Three proposed lower bounds for masses 2, 1 and 1 and charges −1, −1 and 5/4

In the 3D continuum (ħ = 1), three particles with masses 2, 1 and 1 and charges −1, −1 and 5/4 have
H = p₁²/4 + p₂²/2 + p₃²/2 + 1/r₁₂ − 5/(4r₁₃) − 5/(4r₂₃).
E is the bottom of the spectrum at zero total momentum, with no exchange symmetry imposed.
Test these claims.
(a) With reduced masses 2/3 and 1/2, the cross term p₁·p₂ vanishes for s orbitals and the repulsion is positive, so E ≥ −25/48 − 25/64.
(b) Give each attracted particle half of p₃²/2, for reduced masses 1 and 2/3, and drop the repulsion: E ≥ −1·(5/4)²/2 − (2/3)·(5/4)²/2.
(c) Particle 1 has at least −25/48, and screens particle 2's attraction from 5/4 to 1/4, so E ≥ −25/48 − (1/2)·(1/4)²/2.

Final and intermediate bounds are rounded outwards (lower ones down, upper ones up) unless marked otherwise, with their coefficients rounded in the safe direction and the masses around a fixed centre up. Gaps come from the printed bounds.

1. A trial state. Any state's mean energy bounds E from above. Put r₁₂ = x + y, r₁₃ = x + z, r₂₃ = y + z, with volume r₁₂r₁₃r₂₃ dx dy dz. For the weight exp(−αx − βy − γz), let Π = αβγ. In units of 1/Π³, the overlap (the integral of 1) is 2(α + β + γ)(αβ + αγ + βγ) − 4Π, and the integral of 1/r₁₂ is 2α²β² + (α + β + γ)Π. By parts, ψ = e^(−F) has ⟨p²⟩ = ⟨∇²F⟩/2. Take ψ = exp(−3r₁₃/2 − r₂₃/2).
ψ² has (α, β, γ) = (3, 1, 4), Π = 12 and overlap 2·8·19 − 4·12 = 256. 1/r₁₂ gives 2·3² + 96 = 114, 1/r₁₃ gives 2·12² + 96 = 384 and 1/r₂₃ gives 2·4² + 96 = 128.
Then p₁² gives (3/2)·384 = 576, p₂² gives (1/2)·128 = 64 and p₃² gives (3/2)·384 + (1/2)·128 = 640. The kinetic energy is (1/4)·576 + (1/2)·64 + (1/2)·640 = 496 and the net attraction is −114 + (5/4)·384 + (5/4)·128 = 526.
Multiplying the exponents by λ gives ⟨H⟩ ≤ 1.9375λ² − 2.0546λ. At λ ≈ 0.5302, E ≤ −2.0546²/(4·1.9375) ≤ −0.5446.

2. A bound that holds. Since p₃² = (p₁ + p₂)² = 0.205p₁² − 41p₂²/159 + (200/159)(0.795p₁ + p₂)², the kinetic energy is at least that of masses 1.42 and 1.35 around a fixed centre. Without 1/r₁₂ the ground state is exp(−1.775r₁₃ − 27r₂₃/16), at −71/64 − 135/128 = −277/128, and the next level is 405/512 higher. The bare ground state has ⟨r₁₂⟩ = 3/3.55 + 3/(27/8) − (3·1.775² + 7·1.775·(27/16) + 3·(27/16)²)/(2·3.4625³) ≤ 1.265, so by Cauchy–Schwarz 1/r₁₂ is at least 1/1.265 times its projector. That lifts this one state and leaves the next level where it is.
E ≥ −277/128 + min(1/1.265, 405/512) ≥ −1.3736.

3. The claims.
(a) comes to about −0.9115, which the bounds here don't decide. The argument fails. The term p₁·p₂ takes both signs, and a correlated state can make it negative.
(b) comes to −1.3021 (rounded down), and is sound. The two atoms don't commute, but a sum of operators is at least the sum of their minima.
(c) comes to −0.5365 (rounded down), and is false: the trial state lies at least 0.0081 below it. By Newton's theorem 1/r₂₃ is the most that a spherical cloud can repel, so this is an upper bound.

Result: −1.3021 ≤ E ≤ −0.5446. Relative to the trial state's total binding, 0.5446, the gaps are 152% (Bazley) and 139% (claim (b)).